Raising a lower bound with T1 and T2 operators, a few at a time: 4 electrons in 5 orbitals of CrH₃⁺ with its Cr–H4 bond stretched to 2.25 Å

CrH₃⁺, trigonal planar at the metal, with its Cr–H4 bond stretched from 1.65 to 2.25 Å. It lies in the yz plane. Bond lengths in Å: Cr–H3 1.65. We keep 4 electrons in 5 localized ROHF/def2-SVP orbitals of the triplet, and freeze the other 22. Filled in the mean field: 1 = σ(Cr–H3). Half filled: 2 = d(Cr), 3 = dxy(Cr). Empty: 4 = dxz(Cr), 5 = σ*(Cr–H3).

Let a_p and b_p remove an up and a down electron from orbital p, and E_pq = a_p†a_q + b_p†b_q. Then H = Σ h_pq E_pq + ½ Σ (pq|rs) (E_pq E_rs − δ_qr E_ps) is defined by these rounded integrals, with h_pq = h_qp and (pq|rs) = (qp|rs) = (rs|pq). Any others are set to zero. That can drop small repulsion integrals, apart from their mean field, which we add to h. With that and the rounding, this H is only a model of the active space. Energies are in millihartree.
h11 = −2180, h22 = −2553, h33 = −2596, h44 = −2489, h55 = −1893, h12 = −75, h15 = −273, h25 = −70, h34 = 18
(11|11) = 535, (11|22) = 446, (11|33) = 467, (11|44) = 438, (11|55) = 476, (22|22) = 804, (22|33) = 762, (22|44) = 736, (22|55) = 492, (33|33) = 839, (33|44) = 724, (33|55) = 511, (44|44) = 738, (44|55) = 479, (55|55) = 481
(12|12) = 12, (13|13) = 12, (14|14) = 10, (15|15) = 159, (23|23) = 30, (24|24) = 17, (25|25) = 17, (34|34) = 30, (35|35) = 14, (45|45) = 14
(11|12) = 13, (11|15) = −48, (11|25) = 21, (11|34) = −10, (22|12) = 30, (22|15) = 164, (22|25) = 33, (33|12) = 32, (33|15) = 170, (33|25) = 37, (44|12) = 25, (44|15) = 153, (44|25) = 27, (55|12) = 15, (55|15) = 6, (55|25) = 22, (55|34) = −8
(12|15) = 12, (12|25) = 13, (12|34) = −6, (13|14) = −2, (13|23) = −3, (13|35) = 11, (14|23) = 6, (14|45) = 11, (15|25) = 6, (23|35) = −3, (23|45) = 7, (24|35) = 2, (24|45) = 2, (25|34) = −7

E₀ is the lowest energy of this finite-basis H for N↑ = 3 up and N↓ = 1 down electrons. Write u_p = a_p†a_p and d_p = b_p†b_p for the occupations. ⟨H⟩ is linear in the moments, the expectation values of normal-ordered products, which make up the reduced density matrices (RDMs). As H is real, we can take the state to be real, so that a product and its adjoint have the same moment. Minimizing ⟨H⟩ over all values of the moments that meet a chosen set of necessary conditions is a semidefinite program, and gives a lower bound (the variational 2-RDM method, or bootstrap).

The N-representability conditions that we impose are:
- Sum rules: ⟨(N↑ − 3)X⟩ = ⟨(N↓ − 1)X⟩ = 0, where X is 1, a_p†a_q or b_p†b_q.
- The square O†O has ⟨O†O⟩ ≥ 0 for every real combination O of the operators in a chosen basis, so that their moment matrix ⟨A†B⟩ is positive semidefinite. It has a block for each way of changing N↑ and N↓: a†a (with b†b and 1), a†b, b†a, aa, ba, bb, a†a†, a†b†, b†b†, a, b, a† and b†. Complete blocks give the P (pair), Q (hole pair) and G (particle–hole) conditions.

For a cubic operator O, the three-body terms cancel in the anticommutator {O†, O} = O†O + OO†, which we take as its square. So ⟨{O†, O}⟩ ≥ 0 is one more condition on the same moments (Erdahl). Cubic operators in the basis get blocks of their own, with entries ⟨{A†, B}⟩. The blocks are a†aa (with b†ba), b†bb (with a†ba), a†bb and b†aa, which if complete give the T2 condition, and aaa, baa, bba and bbb, which give T1.

This H is small enough to diagonalize, so we do that first. To make a trial state, we take the main kets of the exact lowest state, and optimize and round their amplitudes. This trial state, which we don't normalize, gives an upper bound. In its kets, pq creates the singlet pair a_p†b_q† + a_q†b_p†, pp creates a_p†b_p†, and a lone p creates a_p†.
ψ = 500|11 2 3⟩ − 112|55 2 3⟩ + 35|12 3 5⟩ − 31|35 1 2⟩ − 12|22 1 3⟩ − 11|11 4 5⟩ − 11|22 1 4⟩ + 9|15 2 3⟩ − 9|22 3 5⟩ + 8|11 3 5⟩ − 5|44 2 3⟩ − 3|22 4 5⟩ + 3|33 1 4⟩ + 3|55 1 3⟩ − 3|55 1 4⟩
Its energy is U ≈ −6479.516, and its correlation energy, counted from its first ket, is 40. The orbitals hold 1.89, 1.00, 1.00, 0.00 and 0.11 electrons. By the gap we mean U minus the lower bound, and by a gain or loss a rise or fall of the lower bound. We also use E₀ to judge our progress and decide when to stop.

We start with every linear and quadratic operator in the basis. The bound is then −6480.651.

At each step we look for single operators or small groups that would rule out the current minimizer, and shortlist them, mainly by cheap estimates that use ψ. We try each candidate by solving again, and keep the one that raises the bound most per operator. Those that we show or work through are picked afterwards: the winner, and a sample that favours large gains and violations. Choices are made before rounding, and ties or very near ties are broken arbitrarily. Gains, losses and computed bounds follow from the rounded gaps, so a very small gain or loss shows as zero. Moments, matrix entries, weights and other diagnostics are each rounded from unrounded values, so they can disagree in the last digits, or show as zero when small. Numbers are computed in floating point unless they are called proved. Proved bounds are rounded outwards, and the windows between them come from the printed numbers, as do percentages. By the minimizer we mean the optimal moments, taken near their analytic centre if they aren't unique.

In tables, O combines the new operators, and perhaps some already in the basis, so that its square has a negative average at the minimizer.

Steps 1 to 7, showing only what we keep:
step | gap | add | O | ⟨{O†, O}⟩ | in ψ | gain
1 | 1.135 | b2a4a2 | b2a4a2 | −0.0043 | 0.00076 | 0.142
2 | 0.993 | b3a4a3 | b3a4a3 | −0.0050 | 0.00003 | 0.152
3 | 0.841 | b1a3a2 | b2a4a2 − 0.05 b1a3a2 | −0.0022 | 0.0011 | 0.106
4 | 0.735 | b1a5a4 | b2a4a2 − b1a5a4 − 0.1 b1a3a2 | −0.0045 | 0.0051 | 0.095
5 | 0.640 | b5a4a1 | b5a4a1 − b1a5a4 − 0.07 b1a3a2 | −0.0015 | 0.0049 | 0.100
6 | 0.540 | b1a4a1 | b5a4a1 − 0.4 b1a4a1 | −0.0026 | 0.00036 | 0.096
7 | 0.444 | b2a5a3 | b2a4a2 + 0.7 b2a5a3 − 0.06 b1a3a2 | −0.0024 | 0.00065 | 0.066

The dual solution is a certificate: it writes ⟨H⟩ as the bound plus nonnegative terms, such as weighted squares. A term's slack is its value in ψ, so the slacks add up to the gap and show where the bound, or ψ, falls short. In a tight certificate, an operator's square can therefore have a large weight only if the operator nearly annihilates ψ. A certificate's split into squares isn't unique, so squares that we quote in different places can come from different splits. If a square averages to −v at the minimizer, forcing it up to zero should raise the bound by about kv²/2, where k is its stiffness. A new operator often gains more than that, since it allows other squares too. One extra solve gives the stiffness of every square: 1/k = gᵀ(∇²Φ)⁻¹g, where g is the gradient of that average with respect to the independent moments, and Φ = −μ Σ log det is the interior-point solver's barrier, summed over the blocks and scalar inequalities, at the central path's point with μ = gap/200.

Step 8. The gap is 0.378. We try 28 candidates, and show 8.
Slack in each block or other part of the certificate, leaving out any that rounds to zero: a†a 0.074, a†b 0.060, ba 0.069, a†a† 0.118, baa 0.057.
Terms with most slack, taking at most one from each block: the square of a2†a3† − 0.2 a3†a5† + 0.17 a2†a4† − 0.09 a1†a4† + … with weight 49 has 0.05; the square of b5a4a1 − 0.89 b1a5a4 + 0.75 b2a4a2 − 0.31 b3a4a3 + … with weight 56 has 0.043; the square of b1†b5 − 0.78 u1 − 0.56 u5 + 1 + … with weight 102 has 0.042.
add | lowest eigenvector of the enlarged matrix | eigenvalue −v | eigenvector's square in ψ | k | kv²/2 | gain
b3a2a1 | 0.9 b3a4a3 − 0.3 b3a2a1 − 0.2 b5a4a1 + 0.2 b2a4a2 + … | −0.0010 | 0.00029 | 19000 | 0.010 | 0.021
b4a2a1 | 0.8 b5a4a1 − 0.3 b1a5a4 + 0.2 b4a2a1 − 0.2 b1a4a1 + … | −0.00037 | 0.00050 | 31000 | 0.002 | 0.008
b2a3a1, b5a3a2 | 0.8 b2a4a2 − 0.5 b2a3a1 − 0.3 b5a3a2 − 0.2 b1a5a4 + … | −0.0031 | 0.00032 | 21000 | 0.10 | 0.120
b2a3a1, b5a3a2, b5a5a4 | 0.6 b2a4a2 − 0.5 b2a3a1 + 0.4 b5a4a1 + 0.3 b1a4a1 + … | −0.0044 | 0.00090 | 11000 | 0.11 | 0.130
b2a4a1 | 0.9 b5a4a1 − 0.3 b1a5a4 − 0.3 b1a4a1 + 0.07 b2a4a1 + … | −0.00021 | 0.00034 | 110000 | 0.002 | 0.009
b1a5a1 | b1a5a1 | −0.00049 | 0.00078 | 65000 | 0.008 | 0.011
b5a3a2 | 0.9 b2a4a2 − 0.3 b1a5a4 − 0.1 b5a3a2 − 0.1 b5a4a1 + … | −0.00082 | 0.00048 | 52000 | 0.017 | 0.043
b5a4a2 | 0.7 b3a4a3 + 0.6 b5a4a1 − 0.3 b1a5a4 − 0.2 b5a4a2 + … | −0.00019 | 0.00027 | 63000 | 0.001 | 0.004
We keep b2a3a1 and b5a3a2. The new certificate has b5a3a2 in the square of b2a4a2 − 0.61 b1a5a4 + 0.43 b5a4a1 − 0.06 b5a3a2 + …, with weight 132, and its cross terms with b5a3a2 supply −6.4 of the coefficient −12 of ⟨a1†a4†a3a2⟩ in ⟨H⟩.

Step 9. The gap is 0.258. We try 26 candidates.
Slack by part: a†a 0.049, a†b 0.061, ba 0.050, a†a† 0.054, baa 0.044.
Terms with most slack: the square of a2†a3† − 0.13 a3†a5† + 0.12 a1†a3† + 0.11 a2†a4† + … with weight 55 has 0.041; the square of b5a4a1 − 0.67 b1a5a4 − 0.4 b3a4a3 + 0.35 b2a5a3 + … with weight 53 has 0.037.
As a check, we then solve for each operator not yet in block baa, with these gains: b1a2a1 → 0.000; b2a2a1 → 0.000; b3a2a1 → 0.021; b4a2a1 → 0.004; b5a2a1 → 0.000; b1a3a1 → 0.005; b3a3a1 → 0.000; b4a3a1 → 0.000; b5a3a1 → 0.003; b2a4a1 → 0.012; b3a4a1 → 0.000; b4a4a1 → 0.000; b1a5a1 → 0.002; b2a5a1 → 0.000; b3a5a1 → 0.002; b4a5a1 → 0.009; b5a5a1 → 0.001; b2a3a2 → 0.009; b3a3a2 → 0.000; b4a3a2 → 0.000; b1a4a2 → 0.005; b3a4a2 → 0.000; b4a4a2 → 0.000; b5a4a2 → 0.007; b1a5a2 → 0.000; b2a5a2 → 0.000; b3a5a2 → 0.010; b4a5a2 → 0.008; b5a5a2 → 0.000; b1a4a3 → 0.000; b2a4a3 → 0.000; b4a4a3 → 0.002; b5a4a3 → 0.000; b1a5a3 → 0.007; b3a5a3 → 0.000; b4a5a3 → 0.000; b5a5a3 → 0.010; b2a5a4 → 0.004; b3a5a4 → 0.000; b4a5a4 → 0.000; b5a5a4 → 0.010.
The best of these is also the best of our candidates. We keep b3a2a1, which takes three electrons from σ(Cr–H3), d(Cr) and dxy(Cr).

Step 10. The gap is 0.237. We try 25 candidates, and show 6.
The minimizer has ⟨d1a3†a4⟩ = 0.016 (0.000 in ψ; coefficient −20 in ⟨H⟩, counting every term with this moment). For A = b1a5a3, B = b1a5a4, C = b1a3a1 and D = b1a3a2,
⟨{A†, A}⟩ = 1 − ⟨u3⟩ − ⟨u5⟩ − ⟨d1⟩ + ⟨u3u5⟩ + ⟨u3d1⟩ + ⟨u5d1⟩ = 0.0076
⟨{A†, B}⟩ = −⟨a3†a4⟩ + ⟨u5a3†a4⟩ + ⟨d1a3†a4⟩ = 0.0005, ⟨{B†, B}⟩ = 1 − ⟨u4⟩ − ⟨u5⟩ − ⟨d1⟩ + ⟨u4u5⟩ + ⟨u4d1⟩ + ⟨u5d1⟩ = 0.0055
⟨{A†, C}⟩ = ⟨a1†a5⟩ − ⟨u3a1†a5⟩ − ⟨d1a1†a5⟩ = −0.0836, ⟨{B†, C}⟩ = ⟨a1†a3†a5a4⟩ = 0.012, ⟨{C†, C}⟩ = 1 − ⟨u1⟩ − ⟨u3⟩ − ⟨d1⟩ + ⟨u1u3⟩ + ⟨u1d1⟩ + ⟨u3d1⟩ = 0.93
⟨{A†, D}⟩ = ⟨a2†a5⟩ − ⟨u3a2†a5⟩ − ⟨d1a2†a5⟩ = 0.016, ⟨{B†, D}⟩ = ⟨a2†a3†a5a4⟩ = −0.048, ⟨{C†, D}⟩ = −⟨a1†a2⟩ + ⟨u3a1†a2⟩ + ⟨d1a1†a2⟩ = 0.00, ⟨{D†, D}⟩ = 1 − ⟨u2⟩ − ⟨u3⟩ − ⟨d1⟩ + ⟨u2u3⟩ + ⟨u2d1⟩ + ⟨u3d1⟩ = 0.93
So O = A − 0.6B + 0.1C − 0.05D has ⟨{O†, O}⟩ = −0.0020, against 0.0024 in ψ.
Adding b1a3a1 and b1a5a3 would give the enlarged matrix the lowest eigenvalue −0.0027, whose eigenvector's square has stiffness 2800, which suggests a gain of 0.010. They gain 0.018, and separately they gain 0.006 and 0.008.
Other candidates:
add | eigenvector | −v | in ψ | k | kv²/2 | gain
a4†b1a1, a4†b1a5 | a4†b1a5 − 0.09 a4†b1a1 | −0.00037 | 0.00080 | 13000 | 0.001 | 0.001
b2a4a1 | 0.8 b5a4a1 − 0.3 b1a5a4 + 0.3 b2a5a3 + 0.08 b2a4a1 + … | −0.00025 | 0.00035 | 140000 | 0.004 | 0.011
b4a5a1 | 0.7 b5a4a1 − 0.6 b4a5a1 − 0.3 b1a5a4 − 0.2 b1a4a1 + … | −0.00049 | 0.00027 | 48000 | 0.006 | 0.010
b3a5a2 | 0.9 b3a4a3 + 0.4 b3a5a2 + 0.2 b1a5a4 − 0.1 b5a4a1 + … | −0.00083 | 0.000061 | 10000 | 0.003 | 0.018
b5a5a4 | 0.8 b5a4a1 + 0.4 b1a4a1 − 0.2 b5a3a2 − 0.2 b5a5a4 + … | −0.0012 | 0.00055 | 9200 | 0.007 | 0.011
We keep b3a5a2, which takes three electrons from d(Cr), dxy(Cr) and σ*(Cr–H3).

Step 11. The gap is 0.219. We try 24 candidates, and show 12.
(a) The minimizer has ⟨u4d1⟩ = 0.008 (0.000 in ψ) and ⟨u4u5⟩ = 0.006 (0.001 in ψ). For A = a4†b1a5 and B = a4†b1a1,
⟨{A†, A}⟩ = ⟨u4⟩ − ⟨u4u5⟩ − ⟨u4d1⟩ + ⟨u5d1⟩ = 0.00707
⟨{A†, B}⟩ = −⟨u4a1†a5⟩ + ⟨d1a1†a5⟩ = 0.0834, ⟨{B†, B}⟩ = ⟨u4⟩ − ⟨u1u4⟩ + ⟨u1d1⟩ − ⟨u4d1⟩ = 0.927
So O = A − 0.09B has ⟨{O†, O}⟩ = −0.00043, against 0.00080 in ψ.
Adding a4†b1a1 and a4†b1a5 would give eigenvalue −0.00044 and stiffness 13000, so we expect 0.001. They gain 0.003, though neither helps alone.
(b) The minimizer has ⟨u4⟩ = 0.014 (0.001 in ψ). For A = b5a4a1, B = b1a4a1, C = b2a4a1 and D = b5a3a2,
⟨{A†, A}⟩ = 1 − ⟨u1⟩ − ⟨u4⟩ − ⟨d5⟩ + ⟨u1u4⟩ + ⟨u1d5⟩ + ⟨u4d5⟩ = 0.006746
⟨{A†, B}⟩ = −⟨b1†b5⟩ + ⟨u1b1†b5⟩ + ⟨u4b1†b5⟩ = 0.017966, ⟨{B†, B}⟩ = 1 − ⟨u1⟩ − ⟨u4⟩ − ⟨d1⟩ + ⟨u1u4⟩ + ⟨u1d1⟩ + ⟨u4d1⟩ = 0.05212
⟨{A†, C}⟩ = −⟨b2†b5⟩ + ⟨u1b2†b5⟩ + ⟨u4b2†b5⟩ = −0.00360, ⟨{B†, C}⟩ = −⟨b1†b2⟩ + ⟨u1b1†b2⟩ + ⟨u4b1†b2⟩ = 0.00404, ⟨{C†, C}⟩ = 1 − ⟨u1⟩ − ⟨u4⟩ − ⟨d2⟩ + ⟨u1u4⟩ + ⟨u1d2⟩ + ⟨u4d2⟩ = 0.0532
⟨{A†, D}⟩ = ⟨a1†a4†a3a2⟩ = −0.00281, ⟨{B†, D}⟩ = 0, ⟨{C†, D}⟩ = 0, ⟨{D†, D}⟩ = 1 − ⟨u2⟩ − ⟨u3⟩ − ⟨d5⟩ + ⟨u2u3⟩ + ⟨u2d5⟩ + ⟨u3d5⟩ = 0.049
So O = A − 0.35B + 0.1C + 0.06D has ⟨{O†, O}⟩ = −0.000077, against 0.00023 in ψ.
Adding b2a4a1 would give eigenvalue −0.00026 and stiffness 130000, so we expect 0.004. It gains 0.012.
(c) The minimizer has ⟨u4⟩ = 0.014 (0.001 in ψ). For A = b5a4a1 and B = b5a5a4,
⟨{A†, A}⟩ = 1 − ⟨u1⟩ − ⟨u4⟩ − ⟨d5⟩ + ⟨u1u4⟩ + ⟨u1d5⟩ + ⟨u4d5⟩ = 0.00675
⟨{A†, B}⟩ = ⟨a1†a5⟩ − ⟨u4a1†a5⟩ − ⟨d5a1†a5⟩ = 0.0822, ⟨{B†, B}⟩ = 1 − ⟨u4⟩ − ⟨u5⟩ − ⟨d5⟩ + ⟨u4u5⟩ + ⟨u4d5⟩ + ⟨u5d5⟩ = 0.928
So O = A − 0.09B has ⟨{O†, O}⟩ = −0.00053, against 0.00042 in ψ.
Adding b5a5a4 would give eigenvalue −0.00092 and stiffness 12000, so we expect 0.005. It gains 0.009.
Gains from other candidates: b1a3a1 and b1a5a3 → 0.020; b5a3a1 → 0.004; b1a5a1 → 0.001; b2a3a2 and b2a5a4 → 0.024; b5a4a2 → 0.006; b4a5a2 → 0.006; b1a5a3 → 0.009; b5a5a3 → 0.009; b2a5a4 → 0.006.
We keep b2a4a1, which takes three electrons from σ(Cr–H3), d(Cr) and dxz(Cr).

Step 12. The gap is 0.207. We try 22 candidates, and show 8.
The minimizer has ⟨d1a3†a4⟩ = 0.011 (0.000 in ψ; coefficient −20 in ⟨H⟩) and ⟨u3d1⟩ = 0.936 (0.941 in ψ). For A = b1a5a3, B = b1a5a4, C = b1a4a2 and D = b1a3a1,
⟨{A†, A}⟩ = 1 − ⟨u3⟩ − ⟨u5⟩ − ⟨d1⟩ + ⟨u3u5⟩ + ⟨u3d1⟩ + ⟨u5d1⟩ = 0.00797
⟨{A†, B}⟩ = −⟨a3†a4⟩ + ⟨u5a3†a4⟩ + ⟨d1a3†a4⟩ = 0.00058, ⟨{B†, B}⟩ = 1 − ⟨u4⟩ − ⟨u5⟩ − ⟨d1⟩ + ⟨u4u5⟩ + ⟨u4d1⟩ + ⟨u5d1⟩ = 0.0052
⟨{A†, C}⟩ = ⟨a2†a4†a5a3⟩ = 0.00083, ⟨{B†, C}⟩ = ⟨a2†a5⟩ − ⟨u4a2†a5⟩ − ⟨d1a2†a5⟩ = −0.0027, ⟨{C†, C}⟩ = 1 − ⟨u2⟩ − ⟨u4⟩ − ⟨d1⟩ + ⟨u2u4⟩ + ⟨u2d1⟩ + ⟨u4d1⟩ = 0.0058
⟨{A†, D}⟩ = ⟨a1†a5⟩ − ⟨u3a1†a5⟩ − ⟨d1a1†a5⟩ = −0.0836, ⟨{B†, D}⟩ = ⟨a1†a3†a5a4⟩ = 0.0109, ⟨{C†, D}⟩ = ⟨a1†a3†a4a2⟩ = −0.0001, ⟨{D†, D}⟩ = 1 − ⟨u1⟩ − ⟨u3⟩ − ⟨d1⟩ + ⟨u1u3⟩ + ⟨u1d1⟩ + ⟨u3d1⟩ = 0.930
So O = A − 0.4B − 0.3C + 0.1D has ⟨{O†, O}⟩ = −0.00057, against 0.0012 in ψ.
Adding b1a3a1, b1a4a2 and b1a5a3 would give eigenvalue −0.0028 and stiffness 2600, so we expect 0.010. They gain 0.019, and separately they gain 0.006, 0.004 and 0.009.
Other candidates:
add | eigenvector | −v | in ψ | k | kv²/2 | gain
a4†b1a1, a4†b1a5 | a4†b1a5 − 0.09 a4†b1a1 | −0.00011 | 0.00080 | 14000 | <0.001 | 0.001
b1a3a1, b1a5a3 | 0.7 b1a5a3 − 0.6 b1a5a4 + 0.3 b2a5a3 − 0.2 b3a5a2 + … | −0.0025 | 0.0010 | 2600 | 0.008 | 0.017
b5a3a1 | 0.6 b2a3a1 + 0.6 b5a3a1 + 0.3 b5a4a1 + 0.2 b5a3a2 + … | −0.00069 | 0.00010 | 5500 | 0.001 | 0.006
b2a3a2 | 0.6 b2a4a2 + 0.5 b2a3a2 − 0.3 b1a5a4 + 0.3 b2a3a1 + … | −0.00072 | 0.00022 | 17000 | 0.004 | 0.007
b3a4a2, b2a4a3 | 0.7 b2a4a3 + 0.7 b3a4a2 | −0.00040 | 0.00013 | 78000 | 0.006 | 0.008
b5a4a2 | 0.8 b5a4a2 + 0.4 b1a5a4 − 0.3 b2a4a2 + 0.2 b2a4a1 + … | −0.0010 | 0.00038 | 20000 | 0.010 | 0.015
b2a5a4 | 0.8 b2a4a2 − 0.5 b5a4a1 + 0.4 b1a5a4 + 0.024 b2a5a4 + … | −0.00027 | 0.00047 | 150000 | 0.005 | 0.011
We keep b5a4a2, which takes three electrons from d(Cr), dxz(Cr) and σ*(Cr–H3).

Step 13. The gap is 0.192. We try 21 candidates, and show 11.
(a) The minimizer has ⟨u4⟩ = 0.015 (0.001 in ψ). For A = b3a4a3, B = b2a3a2 and C = b2a3a1,
⟨{A†, A}⟩ = 1 − ⟨u3⟩ − ⟨u4⟩ − ⟨d3⟩ + ⟨u3u4⟩ + ⟨u3d3⟩ + ⟨u4d3⟩ = 0.00005
⟨{A†, B}⟩ = −⟨a2†b2†b3a4⟩ = −0.00065, ⟨{B†, B}⟩ = 1 − ⟨u2⟩ − ⟨u3⟩ − ⟨d2⟩ + ⟨u2u3⟩ + ⟨u2d2⟩ + ⟨u3d2⟩ = 0.0031
⟨{A†, C}⟩ = −⟨a1†b2†b3a4⟩ = 0.00000, ⟨{B†, C}⟩ = −⟨a1†a2⟩ + ⟨u3a1†a2⟩ + ⟨d2a1†a2⟩ = −0.0020, ⟨{C†, C}⟩ = 1 − ⟨u1⟩ − ⟨u3⟩ − ⟨d2⟩ + ⟨u1u3⟩ + ⟨u1d2⟩ + ⟨u3d2⟩ = 0.007
So O = A + 0.2B + 0.1C has ⟨{O†, O}⟩ = −0.00010, against 0.000037 in ψ.
Adding b2a3a2 would give eigenvalue −0.00042 and stiffness 24000, so we expect 0.002. It gains 0.004.
(b) The minimizer has ⟨d1a3†a4⟩ = 0.011 (0.000 in ψ; coefficient −20 in ⟨H⟩) and ⟨u3d1⟩ = 0.937 (0.941 in ψ). For A = b1a5a3, B = b1a5a4, C = b1a3a1 and D = b1a3a2,
⟨{A†, A}⟩ = 1 − ⟨u3⟩ − ⟨u5⟩ − ⟨d1⟩ + ⟨u3u5⟩ + ⟨u3d1⟩ + ⟨u5d1⟩ = 0.00773
⟨{A†, B}⟩ = −⟨a3†a4⟩ + ⟨u5a3†a4⟩ + ⟨d1a3†a4⟩ = −0.00014, ⟨{B†, B}⟩ = 1 − ⟨u4⟩ − ⟨u5⟩ − ⟨d1⟩ + ⟨u4u5⟩ + ⟨u4d1⟩ + ⟨u5d1⟩ = 0.0051
⟨{A†, C}⟩ = ⟨a1†a5⟩ − ⟨u3a1†a5⟩ − ⟨d1a1†a5⟩ = −0.0838, ⟨{B†, C}⟩ = ⟨a1†a3†a5a4⟩ = 0.0104, ⟨{C†, C}⟩ = 1 − ⟨u1⟩ − ⟨u3⟩ − ⟨d1⟩ + ⟨u1u3⟩ + ⟨u1d1⟩ + ⟨u3d1⟩ = 0.930
⟨{A†, D}⟩ = ⟨a2†a5⟩ − ⟨u3a2†a5⟩ − ⟨d1a2†a5⟩ = 0.0171, ⟨{B†, D}⟩ = ⟨a2†a3†a5a4⟩ = −0.044, ⟨{C†, D}⟩ = −⟨a1†a2⟩ + ⟨u3a1†a2⟩ + ⟨d1a1†a2⟩ = 0.002, ⟨{D†, D}⟩ = 1 − ⟨u2⟩ − ⟨u3⟩ − ⟨d1⟩ + ⟨u2u3⟩ + ⟨u2d1⟩ + ⟨u3d1⟩ = 0.93
So O = A − 0.4B + 0.1C − 0.04D has ⟨{O†, O}⟩ = −0.00094, against 0.0015 in ψ.
Adding b1a3a1 and b1a5a3 would give eigenvalue −0.0019 and stiffness 3900, so we expect 0.007. They gain 0.018, and separately they gain 0.006 and 0.008.
Gains from other candidates: a4†b1a1 and a4†b1a5 → 0.000; b4a2a1 → 0.004; b1a3a1 → 0.006; b3a5a1 → 0.001; b4a4a3 → 0.004; b1a5a3 → 0.008; b5a5a3 → 0.007; b2a5a4 → 0.021; b5a5a4 → 0.012.
We keep b2a5a4, which takes three electrons from d(Cr), dxz(Cr) and σ*(Cr–H3).

Step 14. The gap is 0.171. We try 21 candidates, and show 9.
Slack by part: a†a 0.033, a†b 0.043, ba 0.049, a†a† 0.027, baa 0.019.
add | eigenvector | −v | in ψ | k | kv²/2 | gain
a4†b1a1, a4†b1a5 | a4†b1a5 − 0.09 a4†b1a1 | −0.00013 | 0.00080 | 13000 | <0.001 | 0.000
b1a3a1 | 0.5 b3a4a3 − 0.5 b5a4a2 + 0.4 b2a4a2 + 0.013 b1a3a1 + … | −0.000086 | 0.000053 | 280000 | 0.001 | 0.006
b1a5a1 | b1a5a1 | −0.00013 | 0.00078 | 87000 | 0.001 | 0.001
b3a5a1 | 0.8 b5a4a2 − 0.4 b2a4a2 + 0.3 b2a4a1 + 0.1 b3a5a1 + … | −0.000045 | 0.0000070 | 190000 | <0.001 | 0.001
b2a3a2 | 0.7 b2a3a2 + 0.6 b2a4a2 + 0.4 b3a4a3 − 0.2 b5a4a2 + … | −0.0010 | 0.00019 | 15000 | 0.008 | 0.011
b3a3a2, b3a5a4 | b3a3a2 + 0.05 b3a5a4 | −0.0010 | 0.00056 | 25000 | 0.013 | 0.015
b1a4a2 | 0.6 b2a4a2 − 0.5 b1a4a2 − 0.4 b5a4a1 + 0.4 b3a4a3 + … | −0.00048 | 0.00014 | 36000 | 0.004 | 0.013
b4a5a2 | 0.6 b2a4a2 − 0.6 b1a5a4 + 0.4 b5a4a1 + 0.09 b4a5a2 + … | −0.000050 | 0.000049 | 490000 | 0.001 | 0.004
b5a5a4 | 0.9 b5a4a1 + 0.3 b1a4a1 − 0.2 b5a3a2 − 0.1 b5a5a4 + … | −0.0010 | 0.00012 | 13000 | 0.007 | 0.010
We keep b1a4a2, which takes three electrons from σ(Cr–H3), d(Cr) and dxz(Cr). Since b1a4a2 takes an electron from the nearly empty dxz(Cr), and its adjoint puts an electron into the nearly full σ(Cr–H3), both nearly annihilate ψ, and its square averages to only 0.0046 there. The new certificate has b1a4a2 in the square of b2a4a2 − 0.52 b5a4a1 − 0.45 b5a4a2 − 0.23 b1a4a2 − 0.21 b2a4a1 + …, with weight 50, and its cross terms with b1a4a2 supply 4.8 of the coefficient 24 of ⟨a1†b2†b1a2⟩ in ⟨H⟩.

Step 15. The gap is 0.158. We try 20 candidates, and show 11.
(a) The minimizer has ⟨u2d1⟩ = 0.933 (0.941 in ψ) and ⟨d1a1†a2⟩ = 0.0024 (0.0013 in ψ; coefficient 26 in ⟨H⟩). For A = b1a5a1, B = b1a5a2 and C = b1a2a1,
⟨{A†, A}⟩ = 1 − ⟨u1⟩ − ⟨u5⟩ − ⟨d1⟩ + ⟨u1u5⟩ + ⟨u1d1⟩ + ⟨u5d1⟩ = −0.0001
⟨{A†, B}⟩ = −⟨a1†a2⟩ + ⟨u5a1†a2⟩ + ⟨d1a1†a2⟩ = 0.0023, ⟨{B†, B}⟩ = 1 − ⟨u2⟩ − ⟨u5⟩ − ⟨d1⟩ + ⟨u2u5⟩ + ⟨u2d1⟩ + ⟨u5d1⟩ = 0.0077
⟨{A†, C}⟩ = −⟨a2†a5⟩ + ⟨u1a2†a5⟩ + ⟨d1a2†a5⟩ = −0.013, ⟨{B†, C}⟩ = ⟨a1†a5⟩ − ⟨u2a1†a5⟩ − ⟨d1a1†a5⟩ = −0.083, ⟨{C†, C}⟩ = 1 − ⟨u1⟩ − ⟨u2⟩ − ⟨d1⟩ + ⟨u1u2⟩ + ⟨u1d1⟩ + ⟨u2d1⟩ = 0.93
So O = A − 0.8B − 0.06C has ⟨{O†, O}⟩ = −0.0019, against 0.00060 in ψ.
Adding b1a2a1, b1a5a1 and b1a5a2 would give eigenvalue −0.0011 and stiffness 24000, so we expect 0.015. They gain 0.024, and separately they gain 0.000, 0.001 and 0.000.
(b) The minimizer has ⟨u4⟩ = 0.013 (0.001 in ψ). For A = b5a4a1, B = b4a5a1, C = b1a4a1 and D = b2a4a1,
⟨{A†, A}⟩ = 1 − ⟨u1⟩ − ⟨u4⟩ − ⟨d5⟩ + ⟨u1u4⟩ + ⟨u1d5⟩ + ⟨u4d5⟩ = 0.00719
⟨{A†, B}⟩ = ⟨a4†b5†b4a5⟩ = −0.00001, ⟨{B†, B}⟩ = 1 − ⟨u1⟩ − ⟨u5⟩ − ⟨d4⟩ + ⟨u1u5⟩ + ⟨u1d4⟩ + ⟨u5d4⟩ = 0.00080
⟨{A†, C}⟩ = −⟨b1†b5⟩ + ⟨u1b1†b5⟩ + ⟨u4b1†b5⟩ = 0.01822, ⟨{B†, C}⟩ = ⟨a4†b1†b4a5⟩ = −0.00242, ⟨{C†, C}⟩ = 1 − ⟨u1⟩ − ⟨u4⟩ − ⟨d1⟩ + ⟨u1u4⟩ + ⟨u1d1⟩ + ⟨u4d1⟩ = 0.0519
⟨{A†, D}⟩ = −⟨b2†b5⟩ + ⟨u1b2†b5⟩ + ⟨u4b2†b5⟩ = −0.0032, ⟨{B†, D}⟩ = ⟨a4†b2†b4a5⟩ = −0.0002, ⟨{C†, D}⟩ = −⟨b1†b2⟩ + ⟨u1b1†b2⟩ + ⟨u4b1†b2⟩ = 0.0022, ⟨{D†, D}⟩ = 1 − ⟨u1⟩ − ⟨u4⟩ − ⟨d2⟩ + ⟨u1u4⟩ + ⟨u1d2⟩ + ⟨u4d2⟩ = 0.052
So O = A − 0.9B − 0.4C + 0.1D has ⟨{O†, O}⟩ = −0.00042, against 0.000035 in ψ.
Adding b4a5a1 would give eigenvalue −0.00039 and stiffness 59000, so we expect 0.004. It gains 0.008.
Gains from other candidates: a4†b1a1 and a4†b1a5 → 0.001; b4a2a1 → 0.005; b1a3a1 → 0.007; b1a3a1 and b1a5a3 → 0.014; b2a3a2 → 0.006; b3a3a2 and b3a5a4 → 0.015; b4a4a3 → 0.004; b5a5a3 → 0.007; b5a5a4 → 0.008.
We keep b1a2a1, b1a5a1 and b1a5a2. To see why b1a5a2 and b1a2a1 go together, note that b1a5a2|12 3 5⟩ = −b1a2a1|11 2 3⟩ and b1a5a2|15 2 3⟩ = −b1a2a1|11 2 3⟩. In ψ, |12 3 5⟩, |15 2 3⟩ and |11 2 3⟩ have amplitudes 35, 9 and 500, so they cancel in b1a5a2 + 0.088 b1a2a1. Its square averages to 0.000034 in ψ, against 0.0073 for b1a5a2 alone. The new certificate has b1a2a1 in the square of b1a5a1 − 0.57 b1a5a2 − 0.04 b1a2a1, with weight 34.

Step 16. The gap is 0.134. We try 31 candidates, and show 9.
Terms with most slack: the square of b1a5a1 − 0.57 b1a5a2 − 0.04 b1a2a1 with weight 34 has 0.019; the square of a1†b3 − 0.52 a1†b4 − 0.38 a5†b3 + 0.23 a5†b4 + … with weight 202 has 0.018.
add | eigenvector | −v | in ψ | k | kv²/2 | gain
b4a2a1 | 0.8 b5a4a1 + 0.3 b4a2a1 − 0.3 b1a4a1 − 0.2 b5a4a2 + … | −0.00021 | 0.000071 | 51000 | 0.001 | 0.004
b1a3a1, b1a5a3 | 0.8 b1a5a3 − 0.4 b1a5a4 − 0.2 b3a5a2 − 0.2 b3a4a3 + … | −0.0012 | 0.00015 | 6200 | 0.004 | 0.013
b5a3a1 | 0.8 b5a4a1 − 0.3 b5a3a1 + 0.3 b3a4a3 − 0.3 b1a4a1 + … | −0.00016 | 0.00020 | 25000 | <0.001 | 0.002
b5a5a1 | 0.7 b5a5a1 − 0.5 b1a5a1 + 0.5 b1a5a2 + 0.04 b1a2a1 | −0.00029 | 0.00012 | 140000 | 0.006 | 0.008
b3a3a2, b3a5a4 | b3a3a2 − 0.2 b1a5a1 + 0.04 b3a5a4 + … | −0.00078 | 0.00046 | 48000 | 0.015 | 0.022
b4a5a3 | 0.8 b1a5a1 − 0.5 b1a5a2 − 0.2 b4a5a3 − 0.03 b1a2a1 | −0.000051 | 0.00042 | 670000 | 0.001 | 0.001
b5a5a3 | 0.7 b3a4a3 + 0.5 b5a4a1 − 0.4 b5a4a2 + 0.05 b5a5a3 + … | −0.000060 | 0.00010 | 470000 | 0.001 | 0.003
b4a5a4 | 0.9 b1a5a1 − 0.4 b1a5a2 + 0.011 b4a5a4 + … | −0.00011 | 0.00039 | 1300000 | 0.008 | 0.004
b5a5a4 | 0.8 b5a4a1 + 0.3 b1a4a1 − 0.3 b5a4a2 − 0.1 b5a5a4 + … | −0.00047 | 0.00011 | 15000 | 0.002 | 0.004
We keep b3a3a2 and b3a5a4. Note that (b3a3a2)†|11 4 5⟩ = (b3a5a4)†|11 2 3⟩. These kets have amplitudes −11 and 500 in ψ, so they cancel in the adjoint of b3a3a2 + 0.022 b3a5a4. Its square averages to 0.000046 in ψ, against 0.00049 for b3a3a2 alone. The new certificate has b3a5a4 in the square of b3a3a2 − 0.77 b1a5a1 + 0.26 b1a5a2 + 0.04 b3a5a4 + …, with weight 42, and its cross terms with b3a5a4 supply 3.3 of the coefficient 18 of ⟨a2†a3†a5a4⟩ in ⟨H⟩.

Step 17. The gap is 0.112. We try 31 candidates, and show 10.
Slack by part: a†a 0.009, a†b 0.020, ba 0.028, a†a† 0.006, baa 0.049.
(a) The minimizer has ⟨a3†a4⟩ = 0.012 (0.000 in ψ; coefficient 36 in ⟨H⟩). For A = b2a4a2, B = b2a3a2, C = b2a5a3 and D = b2a5a4,
⟨{A†, A}⟩ = 1 − ⟨u2⟩ − ⟨u4⟩ − ⟨d2⟩ + ⟨u2u4⟩ + ⟨u2d2⟩ + ⟨u4d2⟩ = 0.00045
⟨{A†, B}⟩ = −⟨a3†a4⟩ + ⟨u2a3†a4⟩ + ⟨d2a3†a4⟩ = 0.00016, ⟨{B†, B}⟩ = 1 − ⟨u2⟩ − ⟨u3⟩ − ⟨d2⟩ + ⟨u2u3⟩ + ⟨u2d2⟩ + ⟨u3d2⟩ = 0.00229
⟨{A†, C}⟩ = ⟨a2†a4†a5a3⟩ = 0.00104, ⟨{B†, C}⟩ = ⟨a2†a5⟩ − ⟨u3a2†a5⟩ − ⟨d2a2†a5⟩ = 0.00250, ⟨{C†, C}⟩ = 1 − ⟨u3⟩ − ⟨u5⟩ − ⟨d2⟩ + ⟨u3u5⟩ + ⟨u3d2⟩ + ⟨u5d2⟩ = 0.0058
⟨{A†, D}⟩ = ⟨a2†a5⟩ − ⟨u4a2†a5⟩ − ⟨d2a2†a5⟩ = −0.0141, ⟨{B†, D}⟩ = ⟨a2†a3†a5a4⟩ = −0.0357, ⟨{C†, D}⟩ = −⟨a3†a4⟩ + ⟨u5a3†a4⟩ + ⟨d2a3†a4⟩ = −0.014, ⟨{D†, D}⟩ = 1 − ⟨u4⟩ − ⟨u5⟩ − ⟨d2⟩ + ⟨u4u5⟩ + ⟨u4d2⟩ + ⟨u5d2⟩ = 0.93
So O = A + 0.9B − 0.4C + 0.04D has ⟨{O†, O}⟩ = −0.00087, against 0.00091 in ψ.
Adding b2a3a2 would give eigenvalue −0.00082 and stiffness 18000, so we expect 0.006. It gains 0.009.
(b) The minimizer has ⟨u4⟩ = 0.007 (0.001 in ψ). For A = b2a4a3 and B = b3a4a2,
⟨{A†, A}⟩ = 1 − ⟨u3⟩ − ⟨u4⟩ − ⟨d2⟩ + ⟨u3u4⟩ + ⟨u3d2⟩ + ⟨u4d2⟩ = 0.00326
⟨{A†, B}⟩ = ⟨a2†b3†b2a3⟩ = −0.00408, ⟨{B†, B}⟩ = 1 − ⟨u2⟩ − ⟨u4⟩ − ⟨d3⟩ + ⟨u2u4⟩ + ⟨u2d3⟩ + ⟨u4d3⟩ = 0.00451
So O = A + 0.9B has ⟨{O†, O}⟩ = −0.00043, against 0.00022 in ψ.
Adding b3a4a2 and b2a4a3 would give eigenvalue −0.00093 and stiffness 29000, so we expect 0.013. They gain 0.015, and separately they gain 0.002 and 0.001.
(c) The minimizer has ⟨u5⟩ = 0.0640 (0.0633 in ψ) and ⟨u1b1†b5⟩ = −0.0402 (−0.0409 in ψ; coefficient −96 in ⟨H⟩). For A = b5a5a1 and B = b1a5a1,
⟨{A†, A}⟩ = 1 − ⟨u1⟩ − ⟨u5⟩ − ⟨d5⟩ + ⟨u1u5⟩ + ⟨u1d5⟩ + ⟨u5d5⟩ = 0.000051
⟨{A†, B}⟩ = −⟨b1†b5⟩ + ⟨u1b1†b5⟩ + ⟨u5b1†b5⟩ = 0.000207, ⟨{B†, B}⟩ = 1 − ⟨u1⟩ − ⟨u5⟩ − ⟨d1⟩ + ⟨u1u5⟩ + ⟨u1d1⟩ + ⟨u5d1⟩ = 0.00035
So O = A − 0.5B has ⟨{O†, O}⟩ = −0.000069, against 0.00014 in ψ.
Adding b5a5a1 would give eigenvalue −0.00027 and stiffness 100000, so we expect 0.004. It gains 0.007.
Gains from other candidates: b3a4a2 → 0.002; b3a4a2, b1a4a3 and b2a4a3 → 0.017; b4a5a2 → 0.002; b4a4a3 → 0.003; b3a5a3 → 0.001; b4a5a3 → 0.002; b5a5a4 → 0.005.
We keep b2a3a2, which takes three electrons from d(Cr) and dxy(Cr). The new certificate has b2a3a2 in the square of b2a3a2 − 0.82 b5a4a1 − 0.49 b2a5a3 + 0.45 b1a5a4 + …, with weight 18, and its cross terms with b2a3a2 supply 17 of the coefficient 80 of ⟨u3a2†a5⟩ in ⟨H⟩.

Steps 18 to 20, showing only what we keep:
step | gap | add | O | ⟨{O†, O}⟩ | in ψ | gain
18 | 0.103 | b5a5a1 | b5a5a1 + 0.9 b1a5a2 + 0.08 b1a2a1 | −0.00026 | 0.00018 | 0.006
19 | 0.097 | b5a2a1 | b5a2a1 − 0.9 b5a5a1 + 0.04 b1a2a1 | −0.00044 | 0.00010 | 0.007
20 | 0.090 | b4a4a1 | b5a5a1 − 0.7 b5a2a1 + 0.3 b1a5a2 − 0.05 b4a4a1 | −0.000077 | 0.000059 | 0.007

With 24 operators added, the bound is −6479.599 and the gap is 0.083. We stop here, because little is left to gain in this way.

To judge what completing one block would gain, we can add up kv²/2 over the negative eigenvectors that it would have at the last minimizer:
block | lowest eigenvalue | Σ kv²/2 | gain
a†aa | −0.0010 | 0.045 | 0.065
b†bb | −0.0011 | 0.029 | 0.063
a†bb | 0.0004 | 0 | 0.000
b†aa | 0.0001 | 0 | 0.000
aaa | 0 | 0 | 0.000
baa | −0.00086 | 0.023 | 0.058
bba | 0 | 0 | 0.000
bbb | 0.0047 | 0 | 0.000
Completing every cubic block would leave a gap of 0.018.

Call an orbital full if it holds over 1.5 electrons in ψ, empty if under 0.5, and otherwise half-full. This is what the bound loses when a whole class of operators is taken out of the basis, leaving aside the constant and any linear operators:
takes electrons from | puts them into | operators | loss
full, full, half-full | – | 1 | 0.008
full, half-full, half-full | – | 3 | 0.330
empty, full, half-full | – | 4 | 0.043
empty, full, full | – | 2 | 0.059
empty, empty, full | – | 4 | 0.133
half-full, half-full, half-full | – | 2 | 0.028
empty, half-full, half-full | – | 5 | 0.685
empty, empty, half-full | – | 3 | 0.060

The sum-of-squares certificate for the conditions that we chose, rounded to rational numbers and verified in exact arithmetic, proves E₀ ≥ −6479.600. These are some of its main squares:
weight | operator | slack
332 | b5a5 − 0.29 b1a5 − 0.27 b5a1 + 0.24 b1a1 + … | 0.005
327 | a1†b5 + 0.38 a1†b1 − 0.34 a5†b5 − 0.2 a5†b1 + … | 0.0002
145 | b2a4a2 − 0.59 b1a5a4 + 0.42 b5a4a1 + 0.24 b3a4a3 + … | 0.003
103 | b3a4a3 − 0.49 b5a4a1 + 0.39 b1a5a4 + 0.12 b1a4a1 + … | 0.002
21 | b1a5a2 − 0.64 b1a5a1 + 0.62 b5a5a1 + 0.27 b5a2a1 + … | 0.003
21 | b2a3a2 − 0.79 b5a4a1 + 0.65 b1a5a4 − 0.52 b2a5a3 + … | 0.004
Since b5a4a1 takes an electron from the nearly empty dxz(Cr), and its adjoint puts an electron into the nearly full σ(Cr–H3), both nearly annihilate ψ, and its square averages to only 0.0076 there.

With the trial state, we have proved −6479.600 ≤ E₀ ≤ −6479.516, a window of 0.084, or 0.21% of ψ's correlation energy. Our earlier diagonalization gave E₀ ≈ −6479.535, so the lower bound is off by 0.065 and the upper by 0.019.